Freezing one spin at a time: a lower bound for a C₁₀H₁₀ hydrocarbon with one pentagon in the Hubbard model

The molecule is C₁₀H₁₀, with the SMILES C=CC1=CC(=C)C=C1C=C. Its 10 carbons, numbered in that order, have one π orbital each, and the 10 bonds are 1–2–3–4–5–6, 7–8–9–10, 3–8 and 5–7. The Hamiltonian is H = −t Σ hᵢⱼ + U Σ nᵢ↑nᵢ↓, where hᵢⱼ = Σσ (c†ᵢσ cⱼσ + h.c.) hops along a bond. Here t = 1 and U = 1, so energies are in units of t.

We bound E₀, the lowest energy of this finite lattice model with 10 π electrons, from below using only 10×10 matrices.

Bounds are rounded outwards (lower ones down, upper ones up), unless marked “about”. Gaps and percentages come from the printed numbers.

The Hückel levels are −2.321, −1.452, −1.356, −0.575, −0.477, 0.222, 0.738, 1.221, 1.906 and 2.095, so 10 free electrons close a shell below a gap of 0.699. Minimizing the one-body part and the interaction separately gives about −12.36. From above, the best determinant found gives −9.840 and a Lanczos vector of spin 0 over 63,504 determinants gives E₀ ≤ −10.052, a correlation energy of 0.212.

Every multiplet has a state with five electrons of each spin. Write H = H↑ + H↓, where H↑ has the up spins' one-body terms and half of the interaction. The down electrons don't move in H↑ (a Falicov–Kimball model), so its minimum is found by freezing them on five atoms, raising those by 0.5, and filling the lowest five levels. H↓ has the same minimum. There are 252 patterns, in 132 symmetry classes, and all were bounded in interval arithmetic in 0.01 s. These are the lowest eight and the highest two. A bond is cut if just one of its ends holds a frozen electron.

frozen on | equivalent patterns | bonds cut | moving electrons there | energy ≥
{2, 4, 6, 7, 9} | 1 | 9 | 1.85 | −5.1218
{1, 3, 6, 7, 9} | 2 | 9 | 1.86 | −5.1189
{2, 3, 6, 7, 9} | 2 | 8 | 1.90 | −5.1141
{2, 4, 5, 6, 9} | 2 | 6 | 1.97 | −5.0967
{1, 4, 6, 7, 9} | 2 | 8 | 1.94 | −5.0943
{1, 2, 6, 7, 9} | 2 | 6 | 2.00 | −5.0910
{1, 5, 6, 7, 9} | 2 | 5 | 1.98 | −5.0906
{1, 3, 5, 6, 9} | 2 | 8 | 1.98 | −5.0894
{1, 2, 4, 7, 8} | 2 | 6 | 2.43 | −4.9205
{3, 4, 5, 7, 8} | 1 | 3 | 2.42 | −4.9127

With {2, 4, 6, 7, 9} frozen, the filled levels are −2.133, −1.246, −1.095, −0.450 and −0.199, and the next is 0.635. No pattern cuts more than its nine bonds. Before rounding, the filled levels add up to the table's first energy, so E₀ ≥ 2×(−5.1218) = −10.2436. That closes 92% of the distance from −12.36 to the upper bound and leaves 90% of the correlation energy.

Nothing yet makes the frozen and the moving electrons share one density, as the two spins do at Sᶻ = 0 in any multiplet. Adding Σ wᵢ(nᵢ↑ − nᵢ↓) to H↑ and subtracting it from H↓ leaves H unchanged, and keeps the halves mirror images. A moving electron now pays wᵢ and a frozen one −wᵢ. The table gives mean densities per spin and atom for the pattern above, each rounded on its own, and tuned values of w, with w₁ = 0.

equivalent atoms | frozen | moving | trial state | w
1, 10 | 0 | 0.66 | 0.50 | 0
2, 9 | 1 | 0.39 | 0.50 | −0.01
3, 8 | 0 | 0.61 | 0.52 | 0.04
4, 7 | 1 | 0.43 | 0.53 | 0.05
5 | 0 | 0.60 | 0.50 | 0
6 | 1 | 0.21 | 0.40 | −0.06

lowest patterns now | bonds cut | filled levels' sum ≥ | Σw over the pattern | energy ≥
{1, 3, 5, 8, 10} | 9 | −4.9965 | 0.08 | −5.0765
{1, 3, 5, 7, 9} | 9 | −4.9942 | 0.08 | −5.0742
{1, 3, 5, 7, 8} | 6 | −4.9421 | 0.13 | −5.0721
{2, 4, 6, 7, 9} | 9 | −5.0519 | 0.02 | −5.0719
{1, 3, 6, 7, 9} | 9 | −5.0495 | 0.02 | −5.0695
{1, 3, 4, 8, 10} | 6 | −4.9391 | 0.13 | −5.0691

So E₀ ≥ 2×(−5.0765) = −10.1530, and the gap shrinks by 47%, to 48% of the correlation energy. For other U and electron numbers N the same steps give:

U | N | a lowest pattern at w = 0 | bonds cut | E₀ ≥ | with tuned w | E₀ ≤ (determinant)
−4 | 10 | {1, 3, 5, 8, 10} | 9 | −26.359 | −26.300 | −24.354
0.5 | 10 | {2, 4, 6, 7, 9} | 9 | −11.234 | −11.193 | −11.099
2 | 10 | {2, 4, 6, 7, 9} | 9 | −8.615 | −8.507 | −7.374
4 | 10 | {2, 4, 6, 7, 9} | 9 | −6.359 | −6.297 | −4.319
8 | 10 | {2, 4, 6, 7, 9} | 9 | −3.972 | −3.963 | −2.229
16 | 10 | {2, 4, 6, 7, 9} | 9 | −2.170 | −2.169 | −1.122
1 | 8 | {1, 4, 6, 7} | 6 | −10.382 | −10.113 | −9.815
1 | 12 | {1, 2, 3, 5, 8, 9} | 6 | −8.797 | −8.456 | −8.240